Onsager's bound with moving nuclei: two of charge 2 and mass 1, with three of charge −1

In the 3D continuum and in atomic units, two particles of mass 1 and charge 2 and three of mass 1 and charge −1 interact by Coulomb forces alone. No exchange symmetry is imposed. Bound E, the bottom of the spectrum at zero total momentum.

Final and intermediate bounds are rounded outwards (lower ones down, upper ones up), with their coefficients rounded in the safe direction. Gaps come from the printed bounds.

1. Equal shares. Drop the repulsions, and let each particle split its kinetic energy equally among its attractive pairs. Each of the 6 pairs is a hydrogen atom, ak² − 2/r ≥ −4/(4a), where k is conjugate to r and a = 1/6 + 1/4 = 5/12. So E ≥ −24/(4·(5/12)) = −14.4.

2. Tuned shares. Write the momenta as Q/2 + uᵢ for the positive particles and −Q/3 + vⱼ for the negative ones, where Σ uᵢ = Σ vⱼ = 0. Let S = Σ uᵢ² and S′ = Σ vⱼ². The commutators of rᵢⱼ with uᵢ, −vⱼ and Q are 1/2, 2/3 and 1 times the canonical one. The kinetic energy is S/2 + S′/2 + 5Q²/12. Since (1/2)·0.51 + (2/3)·0.624 + 0.329 = 1, k = 0.51uᵢ − 0.624vⱼ + 0.329Q is conjugate to rᵢⱼ, and Σ k² ≤ 0.7803S + 0.77876S′ + 0.64945Q². With a = 0.640, aΣ k² is at most the kinetic energy, term by term, so E ≥ −24/(4·0.640) = −9.375.

3. Onsager's argument. Split 1/r = w + s with s = δ/(e^(δr) − 1). At wavenumber cδ, w's Fourier transform is proportional to 1/c² − Σ 2n/(n² + c²)², which is positive (Mathieu). So Σ qᵢqⱼw ≥ 0 with i = j included, and w(0) = δ/2. The w terms of all pairs are at least −(2·4 + 3)δ/4. Of the s terms keep only the attractions, with the last step's a and Hulthén's ak² − 2s ≥ −(2 − aδ)²/(4a):
E ≥ −6(2 − 0.640δ)²/(4·0.640) − 11δ/4 ≥ −9.375 + 13δ/4 − 0.96δ². At δ = 1.7, E ≥ −6.625.

4. A trial state. Form two separate atoms. In a product of e^(−ζr) about a nucleus, the recoil's cross terms vanish, and the reduced mass is 1/2. Each pair repels by 5ζ/8.
With one particle attached, the energy ζ² − 2ζ is −1 at ζ = 1.
With two particles attached, the energy 2ζ² − 4ζ + 5ζ/8 is −729/512 at ζ = 27/32.
So E ≤ −1 − 729/512 = −1241/512 ≤ −2.423.

Result: −6.625 ≤ E ≤ −2.423. Relative to the trial state's total binding, 2.423, the gaps are 494% (equal shares), 287% (tuned shares) and 173% (Onsager).

Second case. Two particles of mass 2 and charge 2 and three of mass 1 and charge −1 interact by Coulomb forces alone.

1. Equal shares. Each of the 6 pairs is a hydrogen atom, ak² − 2/r ≥ −4/(4a), where k is conjugate to r and a = 1/12 + 1/4 = 1/3. So E ≥ −24/(4·(1/3)) = −18.

2. Tuned shares. The kinetic energy is S/4 + S′/2 + 7Q²/24. Since (1/2)·0.413 + (2/3)·0.716 + 1897/6000 = 1, k = 0.413uᵢ − 0.716vⱼ + (1897/6000)Q is conjugate to rᵢⱼ, and Σ k² ≤ 0.51171S + 1.0254S′ + 0.59977Q². With a = 0.486, aΣ k² is at most the kinetic energy, term by term, so E ≥ −24/(4·0.486) = −1000/81 ≥ −12.35.

3. Onsager's argument. The w terms of all pairs are at least −(2·4 + 3)δ/4. Of the s terms keep only the attractions, with the last step's a and Hulthén's ak² − 2s ≥ −(2 − aδ)²/(4a):
E ≥ −6(2 − 0.486δ)²/(4·0.486) − 11δ/4 ≥ −12.35 + 13δ/4 − 0.729δ². At δ = 2.2, E ≥ −8.73.

4. A trial state. Form two separate atoms. In a product of e^(−ζr) about a nucleus, the recoil's cross terms vanish, and the reduced mass is 2/3. Each pair repels by 5ζ/8.
With one particle attached, the energy 3ζ²/4 − 2ζ is −4/3 at ζ = 4/3.
With two particles attached, the energy 3ζ²/2 − 4ζ + 5ζ/8 is −243/128 at ζ = 9/8.
So E ≤ −4/3 − 243/128 = −1241/384 ≤ −3.23.

Result: −8.73 ≤ E ≤ −3.23. Relative to the trial state's total binding, 3.23, the gaps are 457% (equal shares), 282% (tuned shares) and 170% (Onsager).